Ternary alloy on the chain: how to share the energy among clusters

The infinite chain has a site at every integer x, and R is the distance between two sites. Each site holds an atom X, Y or Z. An X or Y has the energy −μ, and a pair of them has V, labelled by its symmetry class and species. Z has no energy.

class | R² | example | pairs per site
1 | 1 | 0 to 1 | 1

Bound the ground-state energy per site, E₀, for (V₁_XX, V₁_YY, V₁_XY, μ_X, μ_Y) = (5, 5, 2, 3, 5), (5, 1, 1, 2, 1) and (3, 3, −3, 2, 1).

With θ and P the fractions of sites and of ordered pairs that hold those species, the energy per site is E = V₁_XX P₁_XX + V₁_YY P₁_YY + 2V₁_XY P₁_XY − μ_X θ_X − μ_Y θ_Y. If a cluster's energy ε averages to E over its symmetry images, then E₀ ≥ min ε. Equal shares divide each coefficient by the number of such terms in the cluster. Optimized shares, from a linear program, move weight between terms that are congruent under the lattice's symmetries. Consistent marginals also allow differences of congruent products that are not in H, which average to zero too. Every bound is checked exactly on all states. The clusters need not be nested, and a site's letter also stands for its value.

sites | cluster | terms in θ_X, θ_Y, P₁_XX, P₁_YY, P₁_XY | states up to symmetry
2 | a at 0, b at 1 | 2, 2, 1, 1, 2 | 6
3 | a at 0, b at 1, c at 2 | 3, 3, 2, 2, 4 | 18
4 | a at −1, b at 0, c at 1, d at 2 | 4, 4, 3, 3, 6 | 45
5 | a at −1, b at 0, c at 1, d at 2, e at 3 | 5, 5, 4, 4, 8 | 135

The 2-site cluster can be checked by hand. The table below lists its states up to symmetry, with their sums of the terms in θ_X, θ_Y, P₁_XX, P₁_YY, P₁_XY, and their energies.
For (5, 5, 2, 3, 5), equal shares for (θ_X, θ_Y, P₁_XX, P₁_YY, P₁_XY) are (−3/2, −5/2, 5, 5, 2), which gives ε₁ ≥ −5/2.
For (5, 1, 1, 2, 1), equal shares are (−1, −1/2, 5, 1, 1), which gives ε₂ ≥ −1.
For (3, 3, −3, 2, 1), equal shares are (−1, −1/2, 3, 3, −3), which gives ε₃ ≥ −9/2.

ab | sums of its terms | 2ε₁ | 2ε₂ | 2ε₃
ZZ | 0, 0, 0, 0, 0 | 0 | 0 | 0
ZX | 1, 0, 0, 0, 0 | −3 | −2 | −2
ZY | 0, 1, 0, 0, 0 | −5 | −1 | −1
XX | 2, 0, 1, 0, 0 | 4 | 6 | 2
XY | 1, 1, 0, 0, 1 | −4 | −1 | −9
YY | 0, 2, 0, 1, 0 | 0 | 0 | 4

For (5, 5, 2, 3, 5), take species Y where x ≡ 0 mod 2; otherwise species Z (2-site cell). Its moments (θ_X, θ_Y, P₁_XX, P₁_YY, P₁_XY) are (0, 1/2, 0, 0, 0), so E₀ ≤ −5/2. The table gives a lowest state of each cluster under equal shares, and its lower bounds. Gaps, in brackets, are relative to the ordering energy (a uniformly random configuration’s energy minus this one’s), −10/9 + 5/2 = 25/18. Consistent marginals gain nothing over optimized shares on these clusters. An entry “same” repeats the bound to its left.

sites | lowest state | equal | optimized
2 | ZY | −5/2 | same
3 | YZY | −10/3 (60%) | −5/2
4 | XYZY | −31/12 (6.0%) | −5/2
5 | YZYZY | −3 (36%) | −5/2

So E₀ = −5/2. On 3 sites equal shares pick YZY, which, averaged over the cluster's symmetries, gives ⟨bʸ⟩ = 0 but ⟨aʸ⟩ = 1 (aˣ is 1 if a holds X, and otherwise 0), although these are congruent.

For (5, 1, 1, 2, 1), take species X where x ≡ 0 mod 2; otherwise species Z (2-site cell). Its moments are (1/2, 0, 0, 0, 0), so E₀ ≤ −1. Gaps, in brackets, are relative to the ordering energy, −1/9 + 1 = 8/9. Consistent marginals gain nothing over optimized shares on these clusters.

sites | lowest state | equal | optimized
2 | ZX | −1 | same
3 | XZX | −4/3 (38%) | −1
4 | ZXZX | −1 | same
5 | XZXZX | −6/5 (23%) | −1

So E₀ = −1. On 3 sites equal shares pick XZX, which gives ⟨bˣ⟩ = 0 but ⟨aˣ⟩ = 1.

For (3, 3, −3, 2, 1), take species Y where x ≡ 0 mod 2; otherwise species X (2-site cell). Its moments are (1/2, 1/2, 0, 0, 1/2), so E₀ ≤ −9/2. Gaps, in brackets, are relative to the ordering energy, −1 + 9/2 = 7/2. Consistent marginals gain nothing over optimized shares on these clusters.

sites | lowest state | equal | optimized
2 | XY | −9/2 | same
3 | XYX | −14/3 (4.8%) | −9/2
4 | XYXY | −9/2 | same
5 | XYXYX | −23/5 (2.9%) | −9/2

So E₀ = −9/2. On 3 sites equal shares pick XYX, which gives ⟨aˣbʸ⟩ = 1 but ⟨aʸbˣ⟩ = 0.

The linear programs for the two largest clusters took 0.05 s on 4 sites and 0.06 s on 5 sites.